Certified bond orders and charges of an eight-site piece of the triangular lattice in the attractive Hubbard model

The sites, with one orbital each, lie on a triangular grid:

 1   2       3
   4   5   6   7
         8

The 11 nearest-neighbour bonds are 1–2, 4–5–6–7, 1–4, 2–4, 2–5, 3–6, 3–7, 5–8 and 6–8. The Hamiltonian is H = −t Σ hᵢⱼ + U Σ nᵢ↑nᵢ↓, where hᵢⱼ = Σσ (c†ᵢσ cⱼσ + h.c.) hops along a bond. Here t = 1 and U = −2, so energies are in units of t.

Consider the lowest state of this finite lattice model with eight electrons and total spin S = Sᶻ = 0, or the equal mixture if there are several. We bound its expectation values of 12 local operators X, such as h₃₇, n₁, n₆↑n₆↓ and S₃·S₇. A bond's order is ⟨hᵢⱼ⟩/2.

Bounds are rounded outwards (lower ones down, upper ones up). Ratios and percentages come from the printed numbers.

The one-electron levels are −2.973, −2.102, −0.834, 0.558, 1 (twice), 1.437 and 1.915, so eight free electrons close a shell below a gap of 0.442. A Lanczos vector of spin 0 over 4900 determinants shows that the lowest singlet has ⟨H⟩ ≤ −15.6385, against −15.2428 for the best determinant found, a correlation energy of 0.3957. So that singlet's ⟨X⟩ lies between the least and greatest values over all moments that obey its ceiling on ⟨H⟩, make ⟨A†B⟩ a positive semidefinite matrix, and have ⟨A†Z⟩ = 0 for Z = Σnᵢ − 8 and the total Sᶻ and S⁺. They are also invariant under spin rotations and the four permutations of the sites that preserve H. A and B run over 1, cᵢσ, nᵢ, nᵢ↑nᵢ↓, cᵢ↑cᵢ↓ and the spins Sᵢ and the families below, together with adjoints, spin-rotated images and i ↔ j.

level | added | moments | ⟨H⟩ ≥ | room under the ceiling | room/correlation energy | seconds for all X
1 | nᵢ↓cᵢ↑ on the 8 sites | 178 | −16.0948 | 0.4563 | 115% | 1.2
2 | c†ⱼ↓cᵢ↑cᵢ↓ on the 11 bonds; nᵢcⱼ↑ on the 11 bonds | 682 | −15.6880 | 0.0495 | 13% | 10
3 | c†ᵢσ cⱼσ′ and cᵢσ cⱼσ′ on the 11 bonds; c†ₖ↓cᵢ↑cᵢ↓ on the 9 pairs i, k two bonds apart; nᵢcₖ↑ on the 9 pairs i, k two bonds apart; Sᶻᵢcⱼ↑ + S⁻ᵢcⱼ↓ on the 11 bonds | 1881 | −15.6490 | 0.0105 | 2.7% | 140
4 | stationarity conditions, ⟨[H, A†B]⟩ = 0, true of any eigenstate, for A and B of the form cᵢ↑ or nᵢ↓cᵢ↑ | 1881 | −15.6477 | 0.0092 | 2.3% | 130

Each end of each interval on ⟨X⟩ has its own verified certificate.

X | free electrons | level 1 | level 2 | level 3 | level 4 | symmetry-averaged trial state
h₁₂ | 0.624 | [0.15, 1.31] | [0.37, 0.86] | [0.482, 0.709] | [0.557, 0.635] | 0.589
h₂₄ | 1.436 | [−0.10, 1.73] | [0.91, 1.46] | [1.118, 1.350] | [1.167, 1.288] | 1.253
h₂₅ | 0.970 | [0.27, 1.26] | [0.80, 1.12] | [0.913, 1.053] | [0.954, 1.012] | 0.992
h₃₆ | 0.933 | [0.31, 1.33] | [0.74, 1.12] | [0.869, 1.040] | [0.936, 0.975] | 0.961
h₃₇ | 1.634 | [0.04, 1.90] | [1.12, 1.67] | [1.388, 1.587] | [1.430, 1.523] | 1.508
h₃₇ − h₁₂ | 1.010 | [−1.06, 1.50] | [0.38, 1.20] | [0.739, 1.053] | [0.809, 0.953] | 0.919
n₁ | 1.649 | [0.38, 1.98] | [1.38, 1.87] | [1.589, 1.796] | [1.647, 1.743] | 1.714
n₂ | 0.718 | [0.39, 1.45] | [0.58, 0.89] | [0.640, 0.768] | [0.672, 0.743] | 0.692
n₁↑n₁↓ | 0.680 | [0.06, 0.98] | [0.57, 0.89] | [0.689, 0.830] | [0.733, 0.787] | 0.769
n₆↑n₆↓ | 0.161 | [0.00, 0.64] | [0.102, 0.291] | [0.1354, 0.2182] | [0.1614, 0.1891] | 0.1707
S₃·S₇ | −0.250 | [−0.42, 0.42] | [−0.31, 0.31] | [−0.1844, −0.1286] | [−0.1610, −0.1481] | −0.1574
S₅·S₆ | −0.041 | [−0.45, 0.45] | [−0.33, 0.33] | [−0.0553, −0.0173] | [−0.0460, −0.0254] | −0.0345

Level 2 proves that ⟨h₃₇⟩ > ⟨h₁₂⟩. Level 3 proves that the interaction raises ⟨S₃·S₇⟩. Subtracting level 4's intervals of h₃₇ and h₁₂ would give [0.795, 0.966], 1.19 times as wide as bounding the difference itself. Stationarity narrows the intervals by 45% for n₂ up to 77% for h₃₆.

A worse trial state raises the ceiling. At level 3 the interval for h₁₂ then grows like this:

ceiling raised by | room | interval | width/√room
0 | 0.0105 | [0.482, 0.709] | 2.2
0.01 | 0.0205 | [0.439, 0.754] | 2.2
0.03 | 0.0405 | [0.378, 0.819] | 2.2
0.2 | 0.2105 | [0.142, 1.088] | 2.1

From the first row to the third, the width goes as the room to the power 0.49, near the ½ expected if the least energy at fixed ⟨X⟩ is quadratic in ⟨X⟩.